The mixture A₅B₄C in a three-dimensional trap, with Gaussian forces

Five bosons A of mass 1, four bosons B of mass 4 and one particle C of mass 4 move in ℝ³, each with p²/2m + ½mx² (ħ = ω = 1). A pair at distance r has V = −0.4 exp(−r²) for AA, V = −0.4 exp(−r²) for AB, V = −0.6 exp(−r²) for AC, V = 0.4 exp(−r²) for BB and V = −0.6 exp(−r²) for BC. E is the ground-state energy.

Bounds, including those on the pairs' levels, are rounded outwards (lower ones down, upper ones up). The gap and percentages come from the printed numbers.

The total mass is 5 + 16 + 4 = 25. Post's identity makes H − 3/2 a sum of pair terms ½wp² + ½kr² + V, with k = mm′/25 and w = (m + m′)²/(25mm′). Bazley's projection certifies their levels.
pair | number | k | w | √(wk) | first order | level ≥
AA | 10 | 1/25 | 4/25 | 0.08000 | 0.1200 − 0.0770 | 0.0028
AB | 20 | 4/25 | 1/4 | 0.2000 | 0.3000 − 0.1185 | 0.1608
AC | 5 | 4/25 | 1/4 | 0.2000 | 0.3000 − 0.1778 | 0.0764
BB | 6 | 16/25 | 4/25 | 0.3200 | 0.4800 + 0.2177 | 0.6835
BC | 4 | 16/25 | 4/25 | 0.3200 | 0.4800 − 0.3266 | 0.1268
So E ≥ 1.5 + 10 × 0.0028 + 20 × 0.1608 + 5 × 0.0764 + 6 × 0.6835 + 4 × 0.1268 = 9.7342.

The internal kinetic energy of A₅ and B₄ can be reshared, since any normalized mix of pᵢ − P/N, pⱼ − P′/N′ and two species' relative momentum is conjugate to r, with P and P′ their total momenta. A share s from N bosons of total mass M gives like pairs w = 4s/M, and n unlike pairs √w = Σ√(s(N − 1)²/Mn) + √((M + M′)²/25MM′n). A gives 0.29 (was 1/5) to AA, 0.53 (was 16/25) to AB and 0.18 (was 4/25) to AC; B gives 0.39 (was 1/5) to AB, 0.33 (was 16/25) to BB and 0.28 (was 4/25) to BC (0.48 s to optimize).
pair | w, rounded down | √(wk) | first order | level ≥
AA | 0.29 × 4/5 ≥ 0.23200 | 0.09633 | 0.1445 − 0.0636 | 0.0524
AB | [√(0.53 × 4/25) + √(0.39 × 9/320) + √(441/40000)]² ≥ 0.25093 | 0.2004 | 0.3006 − 0.1183 | 0.1616
AC | [√(0.18 × 16/25) + √(81/2500)]² ≥ 0.26978 | 0.20776 | 0.3116 − 0.1722 | 0.0958
BB | 0.33 × 1/4 ≥ 0.082500 | 0.2298 | 0.3447 + 0.2525 | 0.5798
BC | [√(0.28 × 9/64) + √(1/16)]² ≥ 0.20109 | 0.3587 | 0.5381 − 0.3078 | 0.2049
Now E ≥ 1.5 + 10 × 0.0524 + 20 × 0.1616 + 5 × 0.0958 + 6 × 0.5798 + 4 × 0.2049 = 10.0334.

From above take exp(−½Σar²), with a = 0.077 for AA, 0.23 for AB, 0.26 for AC, 0.52 for BB and 0.86 for BC. A pair has ⟨r²⟩ = (3/2)R and ⟨exp(−r²)⟩ = (1 + R)^(−3/2), where R is its resistance in a network of conductances a. Modes within A have stiffness 5 × 0.077 + 4 × 0.23 + 1 × 0.26 = 1.565 and within B have stiffness 5 × 0.23 + 4 × 0.52 + 1 × 0.86 = 4.09. Energies are rounded up.
pair | R | (3/4)a(1/m + 1/m′) | (3/4)kR | ⟨V⟩ | all such pairs
AA | 2/1.565 ≈ 1.278 | 0.11550 | 0.03834 | −0.11634 | 0.37500
AB | (4/5)/1.565 + (3/4)/4.09 + 1/5.5435 ≈ 0.87495 | 0.21563 | 0.10500 | −0.15580 | 3.29660
AC | (4/5)/1.565 + 1/3.2682 ≈ 0.81716 | 0.24375 | 0.09806 | −0.24494 | 0.48435
BB | 2/4.09 ≈ 0.488998 | 0.19500 | 0.23472 | 0.22016 | 3.89928
BC | (3/4)/4.09 + 1/4.45356 ≈ 0.407914 | 0.32250 | 0.19580 | −0.35915 | 0.63660
With the centre of mass, E ≤ 10.1919.

So 10.0334 ≤ E ≤ 10.1919. The gap 0.1585 is 1.9% of the trial state's Σ|⟨V⟩| = 8.26, and resharing closed 65% of Post's. Gaussians of the unrounded widths overshoot the reshared levels by totals of 0.0576 for AA, 0.0539 for AB, 0.0246 for AC, 0.0097 for BB and 0.0059 for BC, leaving 0.0068 for the trial state's extra kinetic energy and rounding. Attraction wins, as E is below the free 15.

Changing only AB gives:
V for AB | A's share to AB | Post | reshared | upper
0.4 exp(−r²) | 0.27 | 14.502 | 15.214 | 15.541
−0.2 exp(−r²) | 0.47 | 11.228 | 11.563 | 11.693
−0.8 exp(−r²) | 0.62 | 6.184 | 6.638 | 6.869